Barta bounds for the 3sσ level of He⁺ beside an antiproton at R = 5

An electron in ℝ³ has H = −½Δ − 2/r_A + 1/r_B in atomic units, with A and B fixed 5 apart. With ξ = (r_A+r_B)/5 and η = (r_B−r_A)/5, 3sσ is f(ξ)g(η), where f has 2 nodes and g has no node. We enclose its energy E without any integral.

Bounds are rounded outwards (lower ones down, upper ones up). Gaps come from the printed bounds.

For E = −(2/25)p², 2r_Ar_B(H−E) acts on fg as the sum of
X = −(ξ²−1)∂² − 2ξ∂ + p²(ξ²−1) − 5ξ and Y = −(1−η²)∂² + 2η∂ + p²(1−η²) − 15η.
X's third eigenvalue α and Y's lowest β grow with p and cancel at 3sσ, so α + β ≥ 0 at some p proves E ≥ −(2/25)p². Barta's inequality, applied between the nodes, keeps them within the ranges of Xf/f and Yg/g for trial functions with the right numbers of nodes. These ratios have poles unless Xf and Yg vanish at the nodes.

From below, take p = 1.244, t = (ξ−1)/(ξ+1) in [0,1), and f = (ξ+1)^(1.01) e^(−1.244ξ)h(t). Then Xf/f has the term (2.488×2.01 − 5)ξ ≥ 0.00088, and the rest is −3.5229 − 1.0201t − [t(1−t)²h″ + (1 − 4.956t − 1.02t²)h′]/h. Put h = (t−0.0943)(t−0.3821)exp(∫v dt) with v = ℓ + (t−0.0943)(t−0.3821)(0.012), where ℓ ≈ 0.0876 + 0.0293t has the least degree that makes Xf vanish at 0.0943 and 0.3821. That makes the rest
9.6107 − 0.0407t + 0.0139t² + 0.0962t³ − 0.0591t⁴ − 0.0017t⁵ − 0.0003t⁶ − 0.0001t⁷,
whose turning and end values are 9.6107 at t = 0, 9.6013 at 0.39 and 9.6188 at 1. Adding the ξ term's 0.00088, α ≥ 9.602.
Put g = exp(∫v dη) with v = 3.435 − 0.969η + 0.243η². Then Yg/g = 1.5475 − 15η − 1.5475η² − (1−η²)(10.8302 − 6.1710η + 2.6084η² − 0.4709η³ + 0.0590η⁴) + 2η(3.435 − 0.969η + 0.243η²)
= −9.2827 − 1.9590η + 4.7363η² − 5.2141η³ + 2.5493η⁴ − 0.4709η⁵ + 0.0590η⁶,
whose turning and end values are 5.7060 at η = −1, −9.5844 at 0.49, −9.5817 at 0.70, −9.5845 at 0.91 and −9.5820 at 1. So β ≥ −9.585, α + β ≥ 0.017, and E ≥ −(2/25)(1.244)² ≥ −0.12381. Here and below, coefficients are shown rounded, but each step and value uses the exact ones.

From above, take p = 1.22, and f = (ξ+1)^(1.04) e^(−1.22ξ)h(t). Then Xf/f has the term (2.44×2.04 − 5)ξ ≤ −0.0224, and the rest is −3.578 − 1.082t − [t(1−t)²h″ + (1 − 4.8t − 1.08t²)h′]/h. Put h = (t−0.097)(t−0.388)exp(∫v dt) with v = ℓ + (t−0.097)(t−0.388)(0.01), where ℓ ≈ 0.133 − 0.111t has the least degree that makes Xf vanish at 0.097 and 0.388. That makes the rest
9.175 + 1.143t − 1.978t² + 0.516t³ + 0.016t⁴ − 0.021t⁵ + 0.003t⁶ − 0.0001t⁷,
whose turning and end values are 9.175 at t = 0, 9.356 at 0.33 and 8.855 at 1. Adding the ξ term's −0.0224, α ≤ 9.34.
Put g = exp(∫v dη) with v = 5.27 − 4.71η + 2.23η². Then Yg/g = 1.488 − 15η − 1.488η² − (1−η²)(23.063 − 45.183η + 45.688η² − 21.007η³ + 4.973η⁴) + 2η(5.27 − 4.71η + 2.23η²)
= −21.575 + 40.723η − 33.534η² − 19.717η³ + 40.715η⁴ − 21.007η⁵ + 4.973η⁶,
whose turning and end values are −9.420 at η = −1, −46.801 at −0.63, −9.426 at 0.73, −9.508 at 0.91 and −9.420 at 1. So β ≤ −9.42, α + β ≤ −0.08, and E ≤ −(2/25)(1.22)² ≤ −0.1190.

At p = 1.244, α's floor 9.602 becomes 7.81 with the node 0.0943 at 0.0843, 0.05 with the node 0.0943 at 0.1043, 2.57 with the node 0.3821 at 0.3721, 8.62 with the node 0.3821 at 0.3921 and 9.586 without the coefficient 0.012. At p = 1.244, β's floor −9.585 becomes −16.46 without the coefficient 3.435, −12.24 without the coefficient −0.969 and −10.07 without the coefficient 0.243. Without (ξ+1)^(1.01), Xf/f would fall like −2.512ξ and give no bound.

Tuning p, the nodes and the polynomials in the two exponents, of the listed degrees in t and η, gives these bounds on E. It starts from a fit to the finite-difference results below. The slack is how far the floors lie under α and β at the true p.
degrees | lower | upper | gap/(−E) | slack under α, β | time
2, 0 | −0.208 | −0.007 | 163% | 0.004, 5 | 0.2 s
2, 1 | −0.126 | −0.044 | 66% | 0.004, 0.2 | 90 ms
3, 2 | −0.124 | −0.110 | 11% | 0.0003, 0.02 | 90 ms
3, 3 | −0.1236 | −0.1214 | 1.8% | 0.0003, 0.005 | 80 ms
4, 4 | −0.12351 | −0.12314 | 0.30% | 3×10⁻⁵, 0.0008 | 0.1 s
5, 6 | −0.123493 | −0.123465 | 0.023% | 2×10⁻⁶, 8×10⁻⁵ | 0.1 s
6, 8 | −0.1234928 | −0.1234894 | 0.0028% | <10⁻⁶, 0.0001 | 0.1 s

Finite differences, uncertified, give E ≈ −0.123492 and α = −β ≈ 9.582, with f vanishing at t ≈ 0.094 and 0.383. At degree 3, the best Yg/g touches its floor at 0.49 (weight 0.19) and 0.91 (weight 0.81), the weights being the Lagrange multipliers of the search for the highest floor. As a distribution these have ⟨η⟩ = 0.83 and ⟨η²⟩ = 0.72, against the true 0.83 and 0.71.